Is there a gap in a qutrit chain with the moves 02 ↔ 12, 10 ↔ 11 and 20 ↔ 21?

Each site of an infinite chain has the states |0⟩, |1⟩, |2⟩, and H = Σhᵢ, where hᵢ acts on 2 consecutive sites as P₁ + P₂ + P₃ + P₄, with orthogonal projectors on
P₁: 2|02⟩ − |12⟩
P₂: 2|10⟩ + |11⟩
P₃: 3|20⟩ − |21⟩
P₄: |01⟩
Bound Δ, the infimum of the positive spectrum over all finite defects and domain walls between zero-energy states.

All bounds are rounded outwards (lower ones down, upper ones up). The percentage width comes from the printed bounds.

The moves conserve the count N(2). Up to period 3, the repeating patterns on which no term acts are 0 and 2.

Upper bounds. H maps a finite defect in such patterns only to other shapes and positions of it, and any positive level among these is at least Δ. A search of hundreds of defects for low levels gave these examples:
- …000 1020 222… and …000 1021 222… form a closed class, which stays in place. On it 10H = [[43,−7], [−7,29]]. Here the lowest level is (36 − 7√2)/10 ≤ 2.611.
- …000 222… and …000 1 222… form a closed class, which stays in place. On it 5H = [[4,−2], [−2,6]]. Here the lowest level is (5 − √5)/5 ≤ 0.5528.
- …222 0 222… and …222 1 222… form a closed class, which stays in place. On it 10H = [[17,−7], [−7,3]]. Here the lowest level is (10 − 7√2)/10 ≤ 0.0100506.

On 3 sites, h₁+h₂ splits the strings on which it acts into connected classes:
001: 1
002 012: [[4,−2], [−2,6]]/5, characteristic polynomial 5x² − 10x + 4, eigenvalues (5 − √5)/5, (5 + √5)/5
010 011: [[9,2], [2,6]]/5, eigenvalues 1, 2
020 021 120 121: [[17,−3,−4,0], [−3,9,0,−4], [−4,0,11,−3], [0,−4,−3,3]]/10, eigenvalues 0, 1 (×2), 2
022 122 (and 1 more with this spectrum): [[4,−2], [−2,1]]/5, eigenvalues 0, 1
100 101 110 111: [[4,0,2,0], [0,9,0,2], [2,0,5,2], [0,2,2,2]]/5, characteristic polynomial 125x⁴ − 500x³ + 625x² − 250x + 16, eigenvalues 0.0784, 0.612, 1.39, 1.92
102 112: [[8,0], [0,2]]/5, eigenvalues 2/5, 8/5
200 201 210 211: [[9,0,−3,0], [0,19,0,−3], [−3,0,9,4], [0,−3,4,3]]/10, characteristic polynomial 125x⁴ − 500x³ + 625x² − 250x + 9, eigenvalues 0.0398, 0.721, 1.28, 1.96
202 212: [[17,−7], [−7,3]]/10, characteristic polynomial 50x² − 100x + 1, eigenvalues (10 − 7√2)/10, (10 + 7√2)/10

A short certificate, checked exactly, is M = 0.671{h₁,h₂} + 0.329{h₂,h₃} + {h₁,h₃} + ΣᵢΣ_P aᵢ(P) Pᵢ ≥ 0, where h = ΣP:
projector | a₁, a₂, a₃ | 1 − Σa
P₁ | 0.001, 0.665, 0.326 | 0.008
P₂ | 0.45, 0.45, 0.092 | 0.008
P₃ | 0.665, 0.326, 0.001 | 0.008
P₄ | 0.15, 0.5, 0.342 | 0.008
The anticommutators have total weight 1 at each distance up to 2, as in H², and farther terms commute and have products ≥ 0. So the translates of M add up to at most H² − 0.008H, and Δ ≥ 0.008.

Lower bounds. Let εₘ be the least nonzero level of m consecutive terms with open ends. Terms more than 1 apart commute, so their products are ≥ 0, and ‖h‖ ≤ 1. Squaring the block and adding its translates, as Knabe did, then gives Δ ≥ (mεₘ − 1)/(m − 1), which no length below makes positive. More flexibly, a semidefinite program makes Σᵢⱼhᵢhⱼ/(m − |i − j|) − γΣhᵢ/m + Y⊗1 − 1⊗Y ≥ 0 on the block, where Y acts on the excited states of m − 1 terms, within each class of strings that they connect. Over all translates Y cancels and only distant products are missing, so H² ≥ γH and Δ ≥ γ.
m | largest matrix | εₘ ≥ | in the class of | unknowns in Y | γ | seconds
2 | 4 | 0.0100 | 202 | 4 | fails (≈ −0.28) | 0.03
3 | 8 | 0.0100 | 0202 | 41 | 0.0100504 | 0.1
4 | 16 | 0.0100 | 02020 | – | not run | 0.05
5 | 32 | 0.0100 | 020220 | – | not run | 0.1
6 | 64 | 0.0100 | 0202220 | – | not run | 0.2
7 | 128 | 0.0100 | 02022220 | – | not run | 0.5

What mattered at m = 3. Each version of that inequality is limited by a worst block state (uncertified), whose products at distance 0, 1, … add up to about the best γ, in units of its energy. With Y = 0 it has 25, 50, 25% of its energy on successive terms (averaged over degenerate states), whereas Y forces equal shares.
version | % of its energy in the leading parts of h | products by distance | γ
Y = 0 | P₁: 50, P₃: 50 | 1.000, −1.485, ≈0 | none
no products beyond distance 1 | P₁: 50, P₃: 50 | 1.0000, −0.9899 | 0.0100504
full | P₁: 50, P₃: 50 | 1.0000, −0.9899, ≈0 | 0.0100504

So 0.0100504 ≤ Δ ≤ 0.0100506, a width of 0.0020% of the upper bound.